A moment bootstrap for the Hubbard model on the ladder with decorated rungs at n = 1

Spin-½ electrons move on an infinite one-dimensional lattice with sites A, B and C in each cell. Each cell's bonds, with the far end's cell offset in brackets, are of two types:
  α (legs): A–A(1), C–C(1)
  β (rungs): A–B, B–C
Coordination numbers are 3 for A and C, and 2 for B.

  H = −Σ_bonds t T_ij + Σ_sites (U/2) q_i²,

with T_ij = Σ_σ (c†_iσ c_jσ + h.c.) and q_i = n_i − 1. Here t = 1 and U = 2. There is n = 1 electron per site, and e is the ground-state energy per site. Which families of operators raise the lower bound on e most?

Bounds on e are rounded outwards (lower ones down, upper ones up). Gaps and percentages come from the rounded bounds.

For any operators O_a, the matrix ⟨O_a† O_b⟩ is positive semidefinite. The expectation values (moments) of a ground state averaged over the symmetries of H, particle–hole included, obey this. So the least energy of all symmetric moments that do, and that have the given density, is a lower bound, which a sum of squares certifies. Sites are named by position, so B1 is site B of cell 1. The equations of motion
  [c↑(A1), H] = −[c↑(A0) + c↑(B1) + c↑(A2)] + 2(n↓(A1) − ½) c↑(A1),
  [c↑(B0), H] = −[c↑(A0) + c↑(C0)] + 2(n↓(B0) − ½) c↑(B0)
suggest which O to try.

Positive density matrices on single bonds, kept throughout, give e ≥ −2.21314. At that optimum the amplitudes g = ⟨c†_i↑ c_j↑⟩ around site A have Σg² = 3 × 0.49143² ≈ 0.725, above Pauli's limit ⟨n↑⟩(1 − ⟨n↑⟩) = 0.500 × 0.500 ≈ 0.250. Operators are taken from windows: those of radius 0 to 4, counted in bonds, around the site A0 hold 1, 4, 9, 15 and 21 sites. Taking as O every c_i and c†_i in the largest window gives −1.38031. That optimum has Σg² = 2 × 0.2573² + 0.2970² ≈ 0.221. The site is empty, spin up, spin down or doubly occupied with probabilities 0.049, 0.451, 0.451 and 0.049, for which Cauchy–Schwarz allows 0.451(√0.049 + √0.049)² ≈ 0.088, so no state has these moments. Adding b_iσ = (2n_i,−σ − 1)c_iσ gives −1.08493. With windows of radius 0, 1, 2, 3 and 4 this bound is −2.21314, −1.25608, −1.11755, −1.09099 and −1.08493.

Upper bounds come from trial states. Uncorrelated sites, filled at random so as to minimize just the on-site terms, have energy 0. A Hartree–Fock state with no appreciable local spins and about equal densities on equivalent sites gives e ≤ −0.97584. Matrix-product states of bond dimension 16, 40 and 100 give e ≤ −0.97857, −1.01887 and −1.03043. A gap is the distance from a lower bound to −1.03043, relative to the energy 1.03043 gained over the uncorrelated sites.

Each round now tries every remaining family and keeps the best. One-site operators fill the window of radius 4, and the others that of radius 3, which has 16 bonds. Here a pair i, j is a bond; a triple i, j, k is any three connected sites; l is two bonds from i; S is the spin. Adjoints and all spin components are included. The 4-site ρ is the density matrix of the sites A0 B0 C0 A1. A ground state also has ⟨[H, O]⟩ = 0, which is tried for number-conserving O of low degree whose equation needs no new moments. Trials above a size limit were skipped. Each entry is the rise of the rounded lower bound, in percent of the distance 0.05450 from −1.08493 to the upper bound, and 0 stands for anything under 0.05.
family | new moments at first | round 1 | round 2 | round 3 | round 4 | round 5
{n_i, n_i², S_i, c†_i c_j} | 216 | 0 | 0 | 0.2 | 0.2 | not tried
{c_i c_i, c_i c_j} | 79 | 0 | 0 | 0 | 0 | not tried
q_i c_j | 112 | 15.2 | 1.3 | 1.5 | 0.5 | not tried
S_i c_j | 150 | 38.5 | kept | kept | kept | kept
c†_i c_j c_j | 111 | 4.9 | 0.4 | 0.7 | 0.3 | not tried
S_i S_j | 75 | 0 | 0 | 0 | 0 | not tried
S_i b_j | 150 | 18.1 | 6.8 | 9.6 | kept | kept
q_i b_j | 112 | 9.6 | 0.8 | 1.1 | 0 | not tried
c†_i c_j c_k | 1174 | 7.9 | not tried | not tried | not tried | not tried
c_i c_j c_k | 148 | 0 | 0 | 0 | 0 | not tried
c_i c_l | 127 | 0 | 0 | 0 | 0 | not tried
S_i c_l | 303 | 15.5 | 9.3 | kept | kept | kept
4-site ρ | 444 | 4.3 | 0.9 | 1.5 | 0.6 | kept
⟨[H, O]⟩ = 0 | 0 | 0 | 0.1 | 0.1 | 0.2 | 0.3
Most of what q_i c_j offered in round 1 is also supplied by S_i c_j.

In the ladder each row adds to those above it. The last columns are some uncertified means at one optimum. Sums and limits use their unrounded values.
added | moments | largest matrix | seconds for this solve alone | lower bound | gap | q_i² on A and C | T_ij on α | T_ij on β | S_i·S_j on α | S_i·S_j on β | Σg² | its Cauchy–Schwarz limit
bonds only | 14 | 4 | <0.1 | −2.21314 | 115% | 0.408 | 1.966 | 1.966 | −0.444 | −0.444 | 0.725 | 0.242
c_i | 26 | 21 | <0.1 | −1.38031 | 34% | 0.098 | 1.029 | 1.188 | −0.619 | −0.677 | 0.221 | 0.088
b_i | 57 | 42 | <0.1 | −1.08493 | 5.3% | 0.325 | 0.922 | 1.178 | −0.314 | −0.385 | 0.193 | 0.220
S_i c_j | 207 | 74 | <0.1 | −1.06394 | 3.3% | 0.363 | 0.925 | 1.200 | −0.138 | −0.230 | 0.197 | 0.231
S_i c_l | 691 | 124 | 0.9 | −1.05885 | 2.8% | 0.369 | 0.923 | 1.204 | −0.127 | −0.223 | 0.197 | 0.233
S_i b_j | 1159 | 156 | 3 | −1.05361 | 2.2% | 0.377 | 0.925 | 1.206 | −0.129 | −0.229 | 0.198 | 0.235
4-site ρ | 1543 | 156 | 5 | −1.05327 | 2.2% | 0.378 | 0.927 | 1.205 | −0.129 | −0.225 | 0.198 | 0.235
⟨[H, O]⟩ = 0 | 1543 | 156 | 5 | −1.05308 | 2.2% | 0.376 | 0.924 | 1.206 | −0.129 | −0.227 | 0.198 | 0.235
A spin with three neighbours has Σ_j S_i·S_j ≥ −1.25. In the row 'b_i', site A holds a spin with probability 0.674, which allows −0.843, yet the sum is −1.014. The later rows respect this to 0.01 at that site.

From the bound −1.05308 after round 5, leaving out c_i costs 0.10232; b_i costs 0.02978; S_i c_l costs 0.00626; S_i c_j costs 0.00465; S_i b_j costs 0.00439; 4-site ρ costs 0.00044; ⟨[H, O]⟩ = 0 costs 0.00019.

The gap 0.02265 of the best bound splits among the terms of H by the difference of their uncertified means:
term | coefficient per site | mean in the bound | in the best trial state | part of the gap
q_i² on A and C | 2/3 | 0.3764 | 0.3905 | 0.009
q_i² on B | 1/3 | 0.3471 | 0.3638 | 0.006
T_ij on α bonds | −2/3 | 0.9236 | 0.8973 | 0.018
T_ij on β bonds | −2/3 | 1.2059 | 1.2207 | −0.010

Result: −1.05308 ≤ e ≤ −1.03043, a gap of 2.2%. The best mean-field energy found, −0.97584, is too high by 0.05459 to 0.07724.